Barta's bound for the XXZ model on a 10-site fragment of the simple cubic lattice

For 10 spins 1/2, H = Σ (SᵢˣSⱼˣ + SᵢʸSⱼʸ + 2 SᵢᶻSⱼᶻ) over 12 bonds: 1–4, 2–4, 3–4, 3–6, 4–5, 4–7, 4–9, 5–8, 6–7, 7–8, 7–10, 9–10. Bound the lowest energy E with total Sᶻ = 1, and the step from E to the lowest energy with Sᶻ = 2.

Bounds are rounded outwards (lower ones down, upper ones up) unless marked “about”, and the stars' minima are rounded down. Errors and the step's range come from the printed bounds.

Rotating the sublattice {4,6,8,10} by π about z (Marshall) makes every exchange element −1/2, so E ≥ min Hψ/ψ for any ψ > 0 on the 210 configurations with 4 spins down. If a counts antiparallel bonds, ψ = 1 has Hψ/ψ = 6 − 1.5a. As a is at most 12 and averages 12×2×4×6/(10×9) = 32/5, −12 ≤ E ≤ −3.600.

Take ψ = tᵃ with t = 1.38. Exchanging an antiparallel bond's spins adds −½t^(the change in a) to the diagonal energy. The worst configuration at each a:
a | configurations | down spins of the worst | Hψ/ψ
12 | 1 | {4,6,8,10} | −6 − ½(3t⁻² + 3t⁻⁴ + 2t⁻⁵ + 3t⁻⁶ + t⁻⁸) ≥ −7.657
10 | 4 | {4,6,8,9} | −4 − ½(t² + 4t⁻² + 2t⁻³ + 3t⁻⁴) ≥ −6.797
9 | 12 | {1,3,5,7} | −3 − ½(t⁻¹ + 5t⁻² + 3t⁻⁴) ≥ −5.089
8 | 27 | {3,4,5,7} | −2 − ½(t² + 2t + 3 + 2t⁻²) ≥ −6.358
7 | 52 | {1,6,8,10} | −1 − ½(t⁵ + 3 + 3t⁻²) ≥ −5.791
6 | 50 | {3,4,5,9} | −½(t⁴ + 3t² + 2t) ≥ −6.050
5 | 48 | {1,6,7,8} | 1 − ½(t⁴ + t³ + 3t²) ≥ −4.985
4 | 16 | {6,7,8,10} | 2 − ½(t⁸ + 3t²) ≥ −7.434
So E ≥ −7.657.

For comparison, a star of d bonds with Sᶻ = m has its lowest level at −Δ/4 − ½√((d+1)²/4 + (Δ² − 1)m²) if |m| ≤ (d − 1)/2, where Δ = 2 is the zz coupling. Its polarized states, at Δd/4, lie higher. H is the sum of the stars of 2 and 6 bonds around {4,6,8,10}, with the minima −0.5 − ½√(1.5² + 3×0.5²) and −0.5 − ½√(3.5² + 3×2.5²), so E ≥ −3×1.367 − 3.284 = −7.385.

The eigenvector certifies −6.81420 ≤ E ≤ −6.81419. Barta's and Rayleigh's bounds, each optimized, with parameters counted after symmetry and errors relative to that upper end:
  tᵃ (1 parameter): −7.637 (12%) and −6.278 (7.9%)
  a factor per bond and site (9 parameters): −6.927 (1.7%) and −6.799 (0.22%)
  + pairs at distance 2 (13 parameters): −6.864 (0.73%) and −6.8067 (0.11%)
  + all pairs (13 parameters): −6.864 (0.73%) and −6.8067 (0.11%)
Rayleigh's best t is about 2.481, and at its unrounded value Barta's bound is about −724.9.

With 3 spins down, such functions give [−5.072, −4.987]. So by them alone the step lies between −5.072 + 6.8067 = 1.7347 and −4.987 + 6.864 = 1.877. That sector's eigenvector certifies [−5.02176, −5.02175], and the two eigenvectors narrow the difference to [1.79243, 1.79245].